Hydrogen in a spherical cavity with a metal wall: local-energy bounds

In atomic units, H = −½∇² − 1/r + 1/6 − 3/(36 − r²) acts in the 3D continuum region r < 6, with ψ = 0 at r = 6. The last two terms are the potentials of the charge that the nucleus and the electron induce on the grounded wall. Bound E, the lowest level with ℓ = 2, from both sides. Levels are counted within that sector.

Bounds are rounded outwards (lower ones down, upper ones up). Gaps come from the printed numbers.

Put r = 6x and write the radial function as r² f(x). On 0 < x < 1,
  Hf = [−(x − x³)f″ − (6 − 6x²)f′ − (12 − 6x − 12x² + 12x³)f]/(72x − 72x³).
The boundary condition is f(1) = 0. If f > 0 inside, E lies between the extremes of the local energy e = Hf/f (Barta). For e to stay finite, f needs f′(0) = −2f(0) (the cusp) and f″(1) = −3f′(1).

Degree 3 allows:
  f = (1 − x)(7 − 7x + 2x²) = 7 − 14x + 9x² − 2x³,
  f′ = −14 + 18x − 6x²,
  f″ = 18 − 12x,
  (72x − 72x³)·Hf = 84x − 144x² − 48x³ + 216x⁴ − 132x⁵ + 24x⁶,
  e = (7 + 2x − 7x² + 2x³)/(42 − 30x² + 12x³).
Expand both polynomials in x^j(1 − x)^(3 − j):
j | numerator | denominator | ratio
0 | 7 | 42 | 0.1667
1 | 23 | 126 | 0.1825
2 | 18 | 96 | 0.1875
3 | 4 | 24 | 0.1667
The denominators are positive, so f has no other zero and e is a weighted mean of the ratios. Rows 0 and 2, rounded outwards, prove 0.1666 ≤ E ≤ 0.1875. Subdivision sharpens that to 0.1666 ≤ E ≤ 0.1809, with e least at x = 0.

Degree 9 does better:
  f = (1 − x)(1249 − 1249x + 276x² + 231x³ − 246x⁴ + 145x⁵ − 65x⁶ + 20x⁷ − 3x⁸) = 1249 − 2498x + 1525x² − 45x³ − 477x⁴ + 391x⁵ − 210x⁶ + 85x⁷ − 23x⁸ + 3x⁹,
  f′ = −2498 + 3050x − 135x² − 1908x³ + 1955x⁴ − 1260x⁵ + 595x⁶ − 184x⁷ + 27x⁸,
  f″ = 3050 − 270x − 5724x² + 7820x³ − 6300x⁴ + 3570x⁵ − 1288x⁶ + 216x⁷,
  (72x − 72x³)·Hf = 16120x − 32208x² + 3248x³ + 33100x⁴ − 29706x⁵ + 12092x⁶ − 3332x⁷ + 336x⁸ + 974x⁹ − 900x¹⁰ + 312x¹¹ − 36x¹²,
  e = (8060 + 16x − 6404x² + 3726x³ − 997x⁴ + 326x⁵ − 17x⁶ − 192x⁷ + 120x⁸ − 18x⁹)/(44964 − 35028x² + 18252x³ − 540x⁴ − 3636x⁵ + 2880x⁶ − 1620x⁷ + 612x⁸ − 108x⁹).
Expand both polynomials in x^j(1 − x)^(9 − j):
j | numerator | denominator | ratio
0 | 8060 | 44964 | 0.1792545
1 | 72556 | 404676 | 0.1792941
2 | 283884 | 1583676 | 0.1792564
3 | 636386 | 3550032 | 0.1792620
4 | 903331 | 5038848 | 0.1792733
5 | 843771 | 4706928 | 0.1792615
6 | 519633 | 2898972 | 0.1792473
7 | 203757 | 1136700 | 0.1792531
8 | 46200 | 257760 | 0.1792365
9 | 4620 | 25776 | 0.1792365
Rows 8 and 1, rounded outwards, prove 0.1792364 ≤ E ≤ 0.1792941. Subdivision sharpens that to 0.1792364 ≤ E ≤ 0.1792712, with e least at x = 1.

The next level in the sector is Δ ≈ 0.608 higher. Polynomials fitted to flatten e about a numerical solution's energy, checked exactly, give:
degree | lower | upper | gap/Δ | seconds
5 | 0.1773 | 0.1810 | 0.0061 | 0.008
7 | 0.179215 | 0.179293 | 1.3e-4 | 0.01
9 | 0.1792535 | 0.1792555 | 3.3e-6 | 0.01
11 | 0.179254472 | 0.179254523 | 8.4e-8 | 0.02

At E ≈ 0.17925 the eigenfunction's series begins 1 − 2x + 1.22x² − 0.0350x³ − 0.389x⁴ + 0.338x⁵, and f/1249 begins 1 − 2x + 1.22x² − 0.0360x³ − 0.382x⁴ + 0.313x⁵. The printed f of degree 9 has ⟨r⟩ ≈ 3.875, against 3.875 for the eigenfunction (both uncertified). Its bounds are 5.7e-5 Δ apart, while its mean energy agrees with E to 1e-8 Δ.

Local-energy bounds on the lowest level at four values of ℓ:
ℓ | lower | upper
0 | −0.42516 | −0.42515
1 | −0.02607 | −0.02606
2 | 0.17925 | 0.17926
3 | 0.39718 | 0.39719
So E lies above the lowest levels of ℓ = 0 and 1, and below every level of ℓ = 3.